Random isotopes in a harmonic lattice of corner-sharing octahedra: the zero-point energy

Atoms of mass 1 on the infinite lattice of corner-sharing octahedra (the anion sites of a cubic perovskite) have one displacement x each. A site has 8 neighbours. A bond costs ½K(x_i − x_j)², with K = 1. Independently, with probability 1/2, each atom has its mass multiplied by 4.
Bound the quantum ground-state energy per atom, e, with ħ = 1.

Bounds and ranges, including those in percent, are rounded outwards (lower ends down, upper ends up). Gaps and other percentages come from the printed bounds.

Let ξ = 1 or 1/4 be the factor on an atom's inverse mass, so that ξ_k = ⟨ξᵏ⟩ = 5/8, 17/32, 65/128, 257/512, 1025/2048. With D the force-constant matrix in mass-weighted coordinates, e = ½ tr √D per atom. This is 1.384193 to 1.384222 if every ξ = 1, and 0.692096 to 0.692111 if every ξ = 1/4. It is jointly concave in the ξ's and, as a trace norm, jointly convex in their square roots. By Jensen's inequality, the uniform crystal with ξ = 5/8 gives e ≤ 1.09433, and that with ξ = 9/16 = ⟨√ξ⟩² gives e ≥ 1.03814. The latter is also the energy of two pure domains, up to rounding.

At most μ₀ = 1 mode per atom can have ω > 0. The moments μ_k = tr Dᵏ per atom are sums over closed walks on the atoms. Staying has the weight 8/m, and stepping along a bond −K/m. Using one atom j times brings a factor ξ_j:
μ₁ = 8ξ₁ = 5
μ₂ = 64ξ₂ + 8ξ₁² = 297/8
μ₃ = 512ξ₃ + 192ξ₁ξ₂ − 16ξ₁³ = 10235/32
μ₄ = 4096ξ₄ + 2048ξ₁ξ₃ + 1032ξ₂² − 400ξ₁²ξ₂ + 48ξ₁⁴ = 747923/256
μ₅ = 32768ξ₅ + 20480ξ₁ξ₄ + 20800ξ₂ξ₃ − 2880ξ₁²ξ₃ − 2960ξ₁ξ₂² + 1440ξ₁³ξ₂ − 160ξ₁⁵ = 28174775/1024

Now 2e sums ω over the modes, and μ_k sums ω²ᵏ. By Hölder's inequality, e ≤ ½√(μ₀μ₁) ≤ 1.1181 and e ≥ ½√(μ₁³/μ₂) ≥ 0.9174. Polynomials that are nonnegative for ω ≥ 0 and have no odd power beyond ω, summed over the modes, do better:
(ω − 1.5)²(ω − 3)²(ω² + 9ω + 24.75) = ω⁶ − 27ω⁴ + 379.6875ω² − 820.125ω + 501.1875 ≥ 0, so 1640.25e ≤ 501.1875μ₀ + 379.6875μ₁ − 27μ₂ + μ₃, or e ≤ 1.0469.
ω(ω − 2)²(ω − 3)²(31ω³ + 310ω² + 1111ω + 1500) = 31ω⁸ − 842ω⁶ + 8623ω⁴ − 50004ω² + 54000ω ≥ 0, so 108000e ≥ 50004μ₁ − 8623μ₂ + 842μ₃ − 31μ₄, or e ≥ 1.0058.

Such polynomials with n double roots need the moments up to μ_2n, and the best roots are Gauss nodes. The moments are exact, from an expansion in the fluctuations of ξ with the listed number of terms.
n | μ_2n/μ_(2n−1) | terms | e ≥ | e ≤ | gap/upper bound | seconds from n − 1 to n
2 | 9.13 | 370 | 1.0109 | 1.0467 | 3.4% | 0.004
3 | 9.61 | 4024 | 1.0320 | 1.0418 | 0.94% | 0.01
4 | 9.89 | 41034 | 1.0359 | 1.0406 | 0.45% | 0.1
5 | 10.1 | 407336 | 1.03793 | 1.04001 | 0.20% | 1
The moments haven't caught up with the lower bound from uniform crystals, and 1.03814 ≤ e ≤ 1.04001.

The random mixture lies at most 0.18% above two pure domains. At other probabilities, with n = 4 or the domains for the lower bound:
probability | μ₁ | μ₂ | e ≥ | e ≤ | excess over domains
0.1 | 7.4 | 64.845 | 1.31498 (domains) | 1.31600 | at most 0.078%
0.25 | 6.5 | 54.28125 | 1.21116 (domains) | 1.21298 | at most 0.15%
0.75 | 3.5 | 20.53125 | 0.86512 (domains) | 0.86698 | at most 0.22%
0.9 | 2.6 | 10.845 | 0.76130 (domains) | 0.76257 | at most 0.17%